Anticommuting sets for a multi-spin Ising model in a transverse field on an infinite decorated chain of three sites per cell

Each site has a spin ½ with Pauli matrices X, Y, Z, and a string is a product of these. H is the sum of h over all shifts of the site numbers by multiples of 3. Enclose the ground-state energy per cell, e₀, for
  (a) h = −3Z₁Z₂Z₃ − 3Z₁Z₃Z₄Z₅ − 3Z₁Z₃Z₅Z₆ − 3Z₃Z₄Z₆ − X₁ − X₂ − X₃
  (b) h = −3Z₁Z₂Z₃ − 3Z₁Z₃Z₄Z₅ + 2Z₁Z₃Z₅Z₆ + Z₃Z₄Z₆ − 5X₁ − 5X₂ − 5X₃
  (c) h = 3Z₁Z₂Z₃ + 3Z₁Z₃Z₄Z₅ + Z₁Z₃Z₅Z₆ + Z₃Z₄Z₆ − 5X₁ − X₂ − 4X₃

Bounds are rounded outwards (lower ones down, upper ones up). Percentages come from the rounded numbers as printed.

(a) Giving each term its own lowest eigenvalue, e₀ ≥ −15. After averaging the state over shifts, a string and its shifts have the same mean. These terms anticommute:
  Z₁Z₂Z₃ with X₁, X₂, X₃
  Z₁Z₃Z₄Z₅ with X₁, X₃, X₄, X₅
  Z₁Z₃Z₅Z₆ with X₁, X₃, X₅, X₆
  Z₃Z₄Z₆ with X₃, X₄, X₆
A sum Σ aP of mutually anticommuting strings squares to Σ a², so it is at least −√(Σ a²). Splitting the terms into such groups,
  −X₁ − 3Z₁Z₂Z₃ ≥ −√(1 + 9) = −√10
  −X₃ − 3Z₁Z₃Z₄Z₅ ≥ −√(1 + 9) = −√10
  −X₅ − 3Z₁Z₃Z₅Z₆ ≥ −√(1 + 9) = −√10
  −3Z₃Z₄Z₆ ≥ −3
and e₀ ≥ −3 − 3√10 ≥ −12.4869.

Putting a = ⟨P⟩ gives Σ⟨P⟩² ≤ 1 on any such set. These inequalities can be added with weights, even where the sets overlap. The weighted sets
  3 × {Z₁Z₂Z₃, X₂}
  3 × {Z₁Z₃Z₄Z₅, X₁}
  3 × {Z₃Z₄Z₆, X₃}
  1 × {Z₁Z₃Z₅Z₆, X₁}
  1 × {Z₁Z₃Z₅Z₆, X₃}
  1 × {Z₁Z₃Z₅Z₆, X₅}
add up to 3⟨Z₁Z₂Z₃⟩² + 3⟨Z₁Z₃Z₄Z₅⟩² + 3⟨Z₁Z₃Z₅Z₆⟩² + 3⟨Z₃Z₄Z₆⟩² + 4⟨X₁⟩² + 4⟨X₂⟩² + 4⟨X₃⟩² ≤ 12. By Cauchy–Schwarz, with each squared coupling divided by its coefficient in that sum,
  ⟨h⟩² ≤ 12·(9/3 + 9/3 + 9/3 + 9/3 + 1/4 + 1/4 + 1/4) = 153,
so e₀ ≥ −3√17 ≥ −12.3694.

For an upper bound, take the state (unnormalized, with Z = 1 on ↑), repeated every three sites:
  |↑↑↑⟩ on sites 1, 3 and 5, with ⟨X₁⟩ = ⟨X₃⟩ = ⟨X₅⟩ = 0, ⟨Z₁⟩ = ⟨Z₃⟩ = ⟨Z₅⟩ = ⟨Z₁Z₃⟩ = ⟨Z₁Z₃Z₅⟩ = 1
A term's mean is the product of its parts' means in the blocks. This gives ⟨h⟩ = −3 − 3 − 3 − 3 = −12.

Hence −12.3694 ≤ e₀ ≤ −12, a gap of 3.1% of the trial energy's depth below the spectrum's mean (at 0). A ring of 12 sites gives −12.117 (uncertified).

(b) Term by term, e₀ ≥ −24. Grouping the terms,
  −5X₁ − 3Z₁Z₂Z₃ ≥ −√(25 + 9) = −√34
  −5X₃ − 3Z₁Z₃Z₄Z₅ ≥ −√(25 + 9) = −√34
  −5X₅ + 2Z₁Z₃Z₅Z₆ ≥ −√(25 + 4) = −√29
  Z₃Z₄Z₆ ≥ −1
and e₀ ≥ −1 − √29 − 2√34 ≥ −18.0471.

The weighted sets
  3 × {Z₁Z₂Z₃, X₂}
  3 × {Z₁Z₃Z₄Z₅, X₁}
  1 × {Z₃Z₄Z₆, X₃}
  2 × {Z₁Z₃Z₅Z₆, X₃}
add up to 3⟨Z₁Z₂Z₃⟩² + 3⟨Z₁Z₃Z₄Z₅⟩² + 2⟨Z₁Z₃Z₅Z₆⟩² + ⟨Z₃Z₄Z₆⟩² + 3⟨X₁⟩² + 3⟨X₂⟩² + 3⟨X₃⟩² ≤ 9. By Cauchy–Schwarz,
  ⟨h⟩² ≤ 9·(9/3 + 9/3 + 4/2 + 1 + 25/3 + 25/3 + 25/3) = 306,
so e₀ ≥ −3√34 ≥ −17.4929.

For an upper bound, start from the state with X₁ = X₂ = X₃ = 1, repeated every three sites. With c = cos θ and s = sin θ, U = exp(iθG/2) has U†PU = cP + i·sPG if P anticommutes with G. Apply U, with all its repeats, in turn for
  G = Z₁Z₂Y₃, c₁ = 40/41, s₁ = 9/41
  G = Z₁Z₃Z₄Y₅, c₂ = 40/41, s₂ = 9/41
Only products of the fixed strings have nonzero means in the starting state, so ⟨Z₁Z₂Z₃⟩ = s₁c₂ = 360/1681, ⟨Z₁Z₃Z₄Z₅⟩ = c₁s₂ = 360/1681, ⟨Z₁Z₃Z₅Z₆⟩ = ⟨Z₃Z₄Z₆⟩ = 0, ⟨X₁⟩ = c₁c₂² = 64000/68921, ⟨X₂⟩ = ⟨X₃⟩ = c₁c₂ = 1600/1681. This gives ⟨h⟩ = −3·(360/1681) − 3·(360/1681) − 5·(64000/68921) − 5·(1600/1681) − 5·(1600/1681) ≤ −15.4460.

Hence −17.4929 ≤ e₀ ≤ −15.4460, a gap of 13% of the trial energy's depth below the spectrum's mean (at 0). A ring of 12 sites gives −15.681.

(c) Term by term, e₀ ≥ −18. Grouping the terms,
  −5X₁ + 3Z₁Z₂Z₃ ≥ −√(25 + 9) = −√34
  −4X₃ + 3Z₁Z₃Z₄Z₅ ≥ −√(16 + 9) = −5
  −X₅ + Z₁Z₃Z₅Z₆ ≥ −√(1 + 1) = −√2
  Z₃Z₄Z₆ ≥ −1
and e₀ ≥ −6 − √2 − √34 ≥ −13.2452.

The weighted sets
  2 × {Z₁Z₂Z₃, X₁}
  1 × {Z₁Z₂Z₃, X₂}
  2 × {Z₁Z₃Z₄Z₅, X₁}
  1 × {Z₁Z₃Z₄Z₅, X₃}
  1 × {Z₃Z₄Z₆, X₃}
  1 × {Z₁Z₃Z₅Z₆, X₃}
add up to 3⟨Z₁Z₂Z₃⟩² + 3⟨Z₁Z₃Z₄Z₅⟩² + ⟨Z₁Z₃Z₅Z₆⟩² + ⟨Z₃Z₄Z₆⟩² + 4⟨X₁⟩² + ⟨X₂⟩² + 3⟨X₃⟩² ≤ 8. By Cauchy–Schwarz,
  ⟨h⟩² ≤ 8·(9/3 + 9/3 + 1 + 1 + 25/4 + 1 + 16/3) = 494/3,
so e₀ ≥ −12.8323.

For an upper bound, start from the state with X₁ = X₂ = X₃ = 1, repeated every three sites. Apply U, with all its repeats, in turn for
  G = Z₁Z₂Y₃, c₁ = 24/25, s₁ = −7/25
  G = Z₁Z₃Z₄Y₅, c₂ = 40/41, s₂ = −9/41
Then ⟨Z₁Z₂Z₃⟩ = s₁c₂ = −56/205, ⟨Z₁Z₃Z₄Z₅⟩ = c₁s₂ = −216/1025, ⟨Z₁Z₃Z₅Z₆⟩ = ⟨Z₃Z₄Z₆⟩ = 0, ⟨X₁⟩ = c₁c₂² = 1536/1681, ⟨X₂⟩ = ⟨X₃⟩ = c₁c₂ = 192/205. This gives ⟨h⟩ = 3·(−56/205) + 3·(−216/1025) − 5·(1536/1681) − 192/205 − 4·(192/205) ≤ −10.7033.

Hence −12.8323 ≤ e₀ ≤ −10.7033, a gap of 20% of the trial energy's depth below the spectrum's mean (at 0). A ring of 12 sites gives −10.894.